Nucleation of superconductivity in a film in a stepped magnetic field

The linearized Ginzburg–Landau operator H = −∂²/∂x² + (−i∂/∂y − A(x))² acts in the continuum strip, with ∂ψ/∂x = ½ψ at x = 0 and ∂ψ/∂x = 0 at x = 3.5. The field B = A′ is 2 for 0 < x < 1.5 and 0 for 1.5 < x < 3.5, and A(0) = 0. Enclose E, the bottom of the spectrum.

Bounds are rounded outwards (lower ones down, upper ones up), and the least values of G and the parabolas' minima are rounded down. Gaps come from the printed numbers.

Here A = 2x and 3 in turn. For ψ = e^(iky)f(x), the potential for f is (A − k)², with lowest level E(k).

From above, take f = −15 + 32x − 4x² on 0.5 < x < 3.5, and 0 elsewhere.
x | ∫f² | ∫f′² | ∫Af² | ∫A²f²
0.5 to 1.5 | 3128/15 | 1744/3 | 7744/15 | 137656/105
1.5 to 3.5 | 46336/15 | 992/3 | 46336/5 | 139008/5
The best k is ⟨A⟩ ≈ 2.966845, with energy 0.2766 + 8.8284 − 8.8022, so E ≤ 0.303.

At k = 3, for any continuous F, expanding ∫(f′ + Ff)² ≥ 0 bounds E(k) by the least of G = F′ − F² + (A − 3)².
x | F | G | least
0 to 0.25 | −0.5 − 3.88x | 4.87 − 15.88x − 11.0544x² | 0.209
0.25 to 0.5 | −1.25 − 0.88x | 6.5575 − 14.2x + 3.2256x² | 0.263
0.5 to 0.75 | −1.93 + 0.48x | 5.7551 − 10.1472x + 3.7696x² | 0.265
0.75 to 1 | −2.32 + x | 4.6176 − 7.36x + 3x² | 0.257
1 to 1.25 | −2.4 + 1.08x | 4.32 − 6.816x + 2.8336x² | 0.221
1.25 to 1.5 | −2.4 + 1.08x | 4.32 − 6.816x + 2.8336x² | 0.227
1.5 to 1.75 | −2.04 + 0.84x | −3.3216 + 3.4272x − 0.7056x² | 0.231
1.75 to 2 | −1.55 + 0.56x | −1.8425 + 1.736x − 0.3136x² | 0.235
2 to 2.25 | −1.23 + 0.4x | −1.1129 + 0.984x − 0.16x² | 0.215
2.25 to 2.5 | −1.05 + 0.32x | −0.7825 + 0.672x − 0.1024x² | 0.211
2.5 to 2.75 | −0.95 + 0.28x | −0.6225 + 0.532x − 0.0784x² | 0.217
2.75 to 3 | −0.84 + 0.24x | −0.4656 + 0.4032x − 0.0576x² | 0.207
3 to 3.25 | −0.84 + 0.24x | −0.4656 + 0.4032x − 0.0576x² | 0.225
3.25 to 3.5 | −0.84 + 0.24x | −0.4656 + 0.4032x − 0.0576x² | 0.236
The boundary terms have the right sign, as F(0) = −0.5 ≥ −0.5 and F(3.5) = 0 ≤ 0, so E(3) ≥ 0.207, against an uncertified estimate of 0.262.

A ranges from 0 to 3, and beyond those k the potential only rises. In between, E(k) − k² is a minimum of functions linear in k, so it's concave and lies above its chords. Fine step potentials bound E(k) at each node:
k | E(k) ≥ | parabola below E back to the last node (rounded) | its minimum
0 | 2.686 | – | –
1.9 | 1.107 | k² − 2.7311k + 2.6860 | 0.821 at 1.37
2.8 | 0.280 | k² − 5.6189k + 8.1729 | 0.280 at 2.8
3 | 0.261 | k² − 5.8950k + 8.9460 | 0.258 at 2.95
The weakest stretch, 2.8 to 3, gives E ≥ 0.258.

Finite elements at k = 2.951 give E ≤ 0.259737. Adding nodes where the bound is weakest, with each E(k) bounded to five places:
nodes | weakest k | lower | gap/max abs(B) | seconds
2 | 1.90 | −1.0 | 0.63 | 0.06
4 | 2.95 | 0.25920 | 2.7e-4 | 0.1
5 | 2.95 | 0.259699 | 1.9e-5 | 0.1
With 5 nodes, the parabolas stay above the unrounded upper bound outside [2.8, 3], so any minimizing k lies there.

At k = 2.951, ⟨x⟩ ≈ 2.57, ⟨(A − k)²⟩ ≈ 0.0533 and E″ ≈ 1.9, and the regions hold 0.0741 and 0.9259 of the state (uncertified).